The best order of 5 unequal ions in a linear harmonic trap

5 classical particles move on the x axis: 2 of kind A (charge q = 1, trap energy 0.5x² − 0.2x), 1 of kind B (charge q = 3, trap energy 1.5x² + 0.3x) and 2 of kind C (charge q = 4, trap energy 2x² − 0.4x). A pair at distance r adds qq′/r. Find the order in the ground state, and enclose its energy E₀.

Bounds, including the cost of other orders, are rounded outwards (lower ones down, upper ones up), and the closest rival's energy down and its slack up. Percentages come from the printed bounds.

In a fixed order each pair energy is convex in x′ − x, so it lies above its tangent at trial positions, a constant force qq′/r². The particles then decouple. With G the net force on one from the others and the linear term, minimizing kx²/2 − Gx, where k = q, gives E ≥ E_trial − Σ (kx − G)²/(2k) for that whole order. Take BCCAA at −2.14, −0.54, 1.04, 2.24, 3.06. For each later particle, a row gives the distance, the pair energy and the force on that particle.
B₁ | 1.6, 7.5, 4.688 | 3.18, 3.77358, 1.187 | 4.38, 0.68493, 0.156 | 5.2, 0.57692, 0.111
C₂ | 1.58, 10.12658, 6.409 | 2.78, 1.43885, 0.518 | 3.6, 1.11111, 0.309
C₃ | 1.2, 3.33333, 2.778 | 2.02, 1.9802, 0.98
A₄ | 0.82, 1.21951, 1.487
particle | G | kx | slack
B₁ | −6.442 | −6.42 | 8.1×10⁻⁵
C₂ | −2.148 | −2.16 | 1.8×10⁻⁵
C₃ | 4.238 | 4.16 | 0.00076
A₄ | 2.165 | 2.24 | 0.0028
A₅ | 3.087 | 3.06 | 0.00036
The rows' pair energies sum to 12.53543 + 12.67654 + 5.31353 + 1.21951, and the trap adds 14.90440. The minimum for BCCAA is therefore in [46.6453, 46.6495].

trial for BCCAA | lower | upper | gap/E₀
equal spacing 1.3 from −1.9, matched to the equilibrium | 40.1 | 48.4 | 18%
equilibrium rounded to 0.1 | 46.36 | 46.71 | 0.75%
equilibrium rounded to 0.01 | 46.6453 | 46.6495 | 0.0090%
equilibrium rounded to 0.001 | 46.6490301 | 46.6490336 | 7.5×10⁻⁶%

The closest rival, BCACA, taken at −2.16, −0.57, 0.49, 1.56, 2.93, has the unbalanced forces 0.023, 0.013, 0.035, −0.084, 0.011, so it can't go below its energy less its slack, 47.190 − 0.002 = 47.188. Certifying all 30 orders at their equilibria, in interval arithmetic, took 0.03 s. The table has the lowest 14 and the highest two.
rank | order | spacings | E, at least
1 | BCCAA | 1.60, 1.58, 1.19, 0.83 | 46.6490327
2 | BCACA | 1.59, 1.06, 1.06, 1.37 | 47.190
3 | BACCA | 1.05, 1.08, 1.59, 1.39 | 47.228
4 | ABCCA | 1.17, 1.50, 1.60, 1.39 | 47.238
5 | CBCAA | 1.47, 1.44, 1.19, 0.83 | 48.05
6 | ABCAC | 1.17, 1.49, 1.07, 1.10 | 48.16
7 | BACAC | 1.05, 1.07, 1.06, 1.10 | 48.16
8 | BCAAC | 1.58, 1.02, 0.61, 1.05 | 48.28
9 | ABACC | 1.16, 0.98, 1.04, 1.64 | 48.37
10 | ACBCA | 1.33, 1.42, 1.47, 1.39 | 48.40
11 | BAACC | 1.01, 0.63, 1.01, 1.63 | 48.50
12 | AABCC | 0.79, 1.00, 1.45, 1.65 | 48.61
13 | CBACA | 1.45, 0.94, 1.05, 1.37 | 48.63
14 | CCBAA | 1.63, 1.40, 1.06, 0.82 | 48.96
29 | CCAAB | 1.62, 1.00, 0.61, 0.93 | 50.84
30 | CAACB | 1.06, 0.60, 0.98, 1.48 | 51.17
The first equilibrium's energy is at most 46.6490328. So 46.6490327 ≤ E₀ ≤ 46.6490328, and the ground state is BCCAA. Any other order costs at least 0.54 more, about 1.2% of E₀.